Forces and potentials from energy bounds for ¹A₁, ³A₁ and ³B₂ in HeH₃³⁺ (60° rhombus, R = 1.5 bohr)

Two electrons move in the continuum around fixed nuclei: He, H(1), H(2) and H(3) go round a rhombus of side R, whose angle at He is 60°, where R = 1.5. In atomic units Ĥ = h₁ + h₂ + 1/r₁₂, with h = −∇²/2 − 2/r_He − 1/r_H(1) − 1/r_H(2) − 1/r_H(3). Energies omit the nuclear repulsion, 3·1/1.5 + 2·2/1.5 + 2/2.598 ≈ 5.436. The point group is C2v, with He at (0, 0, 1.04), H(1) at (0, 0.75, −0.26), H(2) at (0, 0, −1.56) and H(3) at (0, −0.75, −0.26). In each of the sectors ¹A₁ (totally symmetric), ³A₁ and ³B₂ (transforming like y), the levels are E₀ ≤ E₁ ≤ …, with each multiplet counted once. What does an enclosure of E₀ prove about the exact state?

Bounds are rounded outwards (lower ones and ρ down, upper ones up), and the factor 2λ + 2c − s is rounded up. Relative widths come from the printed numbers.

Certified lower bounds on the levels of h include −3.862 (1a₁), −2.869 (2a₁), −2.284 (1b₂), −1.835 (3a₁), −1.544 (4a₁) and −1.395 (2b₂). Their sums bound the levels of Ĥ, as the repulsion is positive. Bazley's projection, 1/r₁₂ ≥ (Q r₁₂ Q)⁻¹ with Q spanned by the pairs of 39 orbitals, restores part of it:

sector | some low configurations without repulsion | Bazley's E₀ ≥ | Bazley's E₁ ≥
¹A₁ | (1a₁)² −7.724, 1a₁ 2a₁ −6.731, (2a₁)² −5.738 | −6.792 | −5.924
³A₁ | 1a₁ 2a₁ −6.731, 1a₁ 3a₁ −5.697, 1a₁ 4a₁ −5.406 | −6.185 | −5.215
³B₂ | 1a₁ 1b₂ −6.146, 1a₁ 2b₂ −5.257, 2a₁ 1b₂ −5.153 | −5.585 | −4.806

A normalized ψ of K correlated Gaussians has λ = ⟨Ĥ⟩ and r = (Ĥ − λ)ψ. Even with half its kinetic energy, h is certified to stay above −6.3. So with T the electrons' kinetic energy and any s > 0, Ĥ + c ≥ (T + s)/2 for c = 12.6 + s/2. Given ρ ≤ E₁ and μ ≥ ⟨r|(Ĥ + c)⁻¹|r⟩, the weighted Temple inequality bounds λ − E₀ by ε = μ(ρ + c)/(ρ − λ). Where Bazley's bound on E₀ is closer, ε is the distance to that. The part χ of ψ orthogonal to the exact state lies above ρ and has ⟨χ|Ĥ − E₀|χ⟩ ≤ ε, so ‖χ‖² ≤ b = ε/(ρ − λ) and ⟨χ|T|χ⟩ ≤ τ = 2ε + (2λ + 2c − s)b. By hydrogen's inequality ⟨χ|1/r|χ⟩ ≤ ‖χ‖‖∇χ‖, its 1/r₁₂ is at most √(bτ), and its Σ1/r over both electrons twice that. For an operator A ≥ 0, √⟨A⟩ obeys the triangle inequality, so the exact mean lies between the two values (√⟨ψ|A|ψ⟩ ± √⟨χ|A|χ⟩)², once the larger is divided by 1 − b. Each step is rounded outwards, with μ covering the rounding of λ, and each ± has one more unit in its last digit for the rounding of the root before it.

¹A₁ has ρ = −5.924, s = 2 and c = 13.6. Some smaller bases give:

K | λ | μ | ε | b | τ | √(T in ψ) ± √τ | exact T
32 | −6.7471 | 0.00287 | 0.0268 | 0.0326 | 0.436 | 1.674 ± 0.662 | [1.0, 5.7]
64 | −6.74819 | 0.000364 | 0.00340 | 0.00413 | 0.0552 | 1.675 ± 0.236 | [2.0, 3.7]
128 | −6.748312 | 3.86×10⁻⁵ | 0.000360 | 0.000437 | 0.00584 | 1.6747 ± 0.0766 | [2.55, 3.07]

At K = 256 (82 s), λ = −6.7483240 and μ = 5.34×10⁻⁶. Rounding up, ε = 0.0000498, b = 0.0000498/0.8243240 = 6.05×10⁻⁵, τ = 2·0.0000498 + 11.71·6.05×10⁻⁵ = 0.000809 and √(bτ) = 0.000222.

A | mean in ψ | its root ± √(bound in χ) | exact mean | relative width
T | 2.80466 | 1.6747 ± 0.0286 | [2.70, 2.91] | 7.5%
1/r₁₂ | 0.84097 | 0.9170 ± 0.0150 | [0.813, 0.869] | 6.7%
Σ1/r_He | 2.92992 | 1.7117 ± 0.0212 | [2.85, 3.01] | 5.5%
Σ1/r_H(1) | 1.73306 | 1.3165 ± 0.0212 | [1.67, 1.79] | 6.9%
Σ1/r_H(2) | 1.06800 | 1.0334 ± 0.0212 | [1.024, 1.113] | 8.3%

³A₁ has ρ = −5.215, s = 2 and c = 13.6. Some smaller bases give:

K | λ | μ | ε | b | τ | √(T in ψ) ± √τ | exact T
32 | −6.1742 | 0.00262 | 0.0108 | 0.0113 | 0.167 | 1.813 ± 0.410 | [1.9, 5.0]
64 | −6.17520 | 0.000391 | 0.00342 | 0.00357 | 0.0528 | 1.813 ± 0.231 | [2.5, 4.2]
128 | −6.175343 | 4.37×10⁻⁵ | 0.000382 | 0.000398 | 0.00588 | 1.8129 ± 0.0768 | [3.01, 3.58]

At K = 256 (79 s), λ = −6.1753582 and μ = 5.22×10⁻⁶. Rounding up, ε = 0.0000456, b = 0.0000456/0.9603582 = 4.75×10⁻⁵, τ = 2·0.0000456 + 12.85·4.75×10⁻⁵ = 0.000702 and √(bτ) = 0.000183.

A | mean in ψ | its root ± √(bound in χ) | exact mean | relative width
T | 3.28671 | 1.8129 ± 0.0266 | [3.19, 3.39] | 6.1%
1/r₁₂ | 0.52927 | 0.7275 ± 0.0137 | [0.509, 0.550] | 7.7%
Σ1/r_He | 2.62024 | 1.6187 ± 0.0193 | [2.55, 2.69] | 5.3%
Σ1/r_H(1) | 1.66499 | 1.2903 ± 0.0193 | [1.615, 1.716] | 6.1%
Σ1/r_H(2) | 1.42089 | 1.1920 ± 0.0193 | [1.375, 1.468] | 6.5%

³B₂ has ρ = −4.806, s = 2 and c = 13.6. Some smaller bases give:

K | λ | μ | ε | b | τ | √(T in ψ) ± √τ | exact T
32 | −5.5711 | 0.00275 | 0.0139 | 0.0182 | 0.284 | 1.726 ± 0.534 | [1.4, 5.3]
64 | −5.57211 | 0.000430 | 0.00494 | 0.00645 | 0.101 | 1.726 ± 0.319 | [1.9, 4.3]
128 | −5.572269 | 5.44×10⁻⁵ | 0.000625 | 0.000816 | 0.0128 | 1.726 ± 0.115 | [2.59, 3.40]

At K = 256 (81 s), λ = −5.572286 and μ = 1.01×10⁻⁵. Rounding up, ε = 0.000116, b = 0.000116/0.766286 = 0.000152, τ = 2·0.000116 + 14.06·0.000152 = 0.00237 and √(bτ) = 0.000601.

A | mean in ψ | its root ± √(bound in χ) | exact mean | relative width
T | 2.98045 | 1.7264 ± 0.0488 | [2.81, 3.16] | 12%
1/r₁₂ | 0.54580 | 0.7388 ± 0.0247 | [0.509, 0.584] | 14%
Σ1/r_He | 2.31885 | 1.5228 ± 0.0348 | [2.21, 2.43] | 9.5%
Σ1/r_H(1) | 1.72443 | 1.3132 ± 0.0348 | [1.63, 1.82] | 11%
Σ1/r_H(2) | 1.01197 | 1.0060 ± 0.0348 | [0.94, 1.09] | 15%

The total energy E is E₀ ∈ [λ − ε, λ] plus the centres' own [5.4364, 5.4365]. The virial theorem gives the force on a uniform stretch, −R dE/dR = E + ⟨T⟩:

state | E | E + ⟨T⟩ | dE/dR | the frame tends to
¹A₁ | [−1.3120, −1.3118] | [1.3880, 1.5982] | [−1.07, −0.92] | expand
³A₁ | [−0.7391, −0.7388] | [2.4509, 2.6512] | [−1.77, −1.63] | expand
³B₂ | [−0.1361, −0.1357] | [2.6739, 3.0243] | [−2.02, −1.78] | expand

The exact means are ordered (with overlapping ones in braces) as follows.
T: {¹A₁, ³B₂} < ³A₁
1/r₁₂: {³A₁, ³B₂} < ¹A₁
Σ1/r_He: ³B₂ < ³A₁ < ¹A₁
Σ1/r_H(1): {³A₁, ³B₂, ¹A₁}
Σ1/r_H(2): {³B₂, ¹A₁} < ³A₁